A two-electron GaSb quantum dot in a magnetic field

Two electrons move in a continuous plane with ħω₀ = 2 meV of parabolic confinement and a perpendicular field of 0.4 T. GaSb is modelled by one band with m* = 0.041, dielectric constant 15.7 and |g*| = 9, taking 1 hartree = 27211.4 meV and μ_B = 0.057884 meV/T as exact. Is the ground state a singlet or a triplet?

Bounds on ε, on energies and on the fields at which levels change order are rounded outwards (lower ones down, upper ones up). Percentages come from the printed bounds.

In meV, ½ħω_c = 0.057884 × 0.4/0.041 = 0.56472, ħω = √(2² + 0.56472²) = 2.0782, and the effective hartree is 27211.4 × 0.041/15.7² = 4.5262. So the relative motion is p² + r²/4 + λ/r with λ = √(4.5262/2.0782) = 1.4758. If λ/r raises its lowest level of angular momentum m by ε, the energy is 2.0782(2 + m + ε) − 0.56472m, less 9 × 0.057884 × 0.4 = 0.2084 for the triplets of odd m. Only m ≥ 0 can win.

In the free state, Bazley gives ε ≥ min(λ/⟨r⟩, 2), and first order ε ≤ λ⟨r⟩/(2m + 1). The tangent 1/r ≥ 3/2a − r²/2a³ leaves an oscillator.
m | ⟨r⟩ | Bazley | a | tangent | first order
0 | √(π/2) | 1.177 | 1.7 | 1.3022 + 1(√0.3992 − 1), so 0.934 | 1.850
1 | (3/2)√(π/2) | 0.785 | 2.2 | 1.0062 + 2(√0.7228 − 1), so 0.706 | 0.925
2 | (15/8)√(π/2) | 0.628 | 2.6 | 0.8514 + 3(√0.8321 − 1), so 0.587 | 0.694

Now let f be that state times n powers of r. Rayleigh–Ritz gives upper bounds, and the inner projection λ/r ≥ λ|g⟩⟨g|r|g⟩⁻¹⟨g|, on the functions g = (free Hamiltonian − energy)f, gives lower ones.
m | at λ = 0 | simple bounds | n = 8
0 | 4.156 | [6.602, 8.002] | [6.99136, 6.99137]
1 | 5.461 | [7.092, 7.384] | [7.25199, 7.25200]
2 | 7.183 | [8.488, 8.626] | [8.57729, 8.57730]
The tangent at a = 2.9 puts m = 3 above 9.555 even with the Zeeman term, and rises by about 1.4 for each further m. So the ground state is the m = 0 singlet, with the m = 1 triplet 0.26062 to 0.26064 meV higher. Of the listed m, the simple bounds would leave m = 0 and 1 open.

The first five m have these energies at other fields, where a higher m may lie lower.
B (T) | ħω | λ | m = 0 | m = 1 | m = 2 | m = 3 | m = 4
0 | √(4 + 0²) = 2.000 | 1.504 | [6.769, 6.770] | [7.754, 7.755] | [9.366, 9.367] | [11.154, 11.155] | [13.016, 13.017]
0.1 | √(4 + 0.1412²) = 2.005 | 1.502 | [6.783, 6.784] | [7.578, 7.579] | [9.105, 9.106] | [10.705, 10.706] | [12.483, 12.484]
0.2 | √(4 + 0.2824²) = 2.020 | 1.497 | [6.825, 6.826] | [7.436, 7.437] | [8.888, 8.889] | [10.308, 10.309] | [12.011, 12.012]
0.6 | √(4 + 0.8471²) = 2.172 | 1.444 | [7.256, 7.257] | [7.189, 7.190] | [8.419, 8.420] | [9.210, 9.211] | [10.703, 10.704]
0.8 | √(4 + 1.129²) = 2.297 | 1.404 | [7.607, 7.608] | [7.232, 7.233] | [8.396, 8.397] | [8.917, 8.918] | [10.353, 10.354]
1.2 | √(4 + 1.694²) = 2.621 | 1.314 | [8.506, 8.507] | [7.569, 7.570] | [8.667, 8.668] | [8.722, 8.723] | [10.115, 10.116]

These selected pairs of levels provably change order:
m | n | between (T) | width/upper end | time
0 and 1 | 2 | 0.5548 and 0.5642 | 1.7% | 0.26 s
0 and 1 | 3 | 0.55798 and 0.55817 | 0.034% | 0.24 s
0 and 1 | 4 | 0.55801 and 0.55803 | 0.0036% | 0.22 s
1 and 3 | 8 | 2.83107 and 2.83108 | 0.00035% | 0.24 s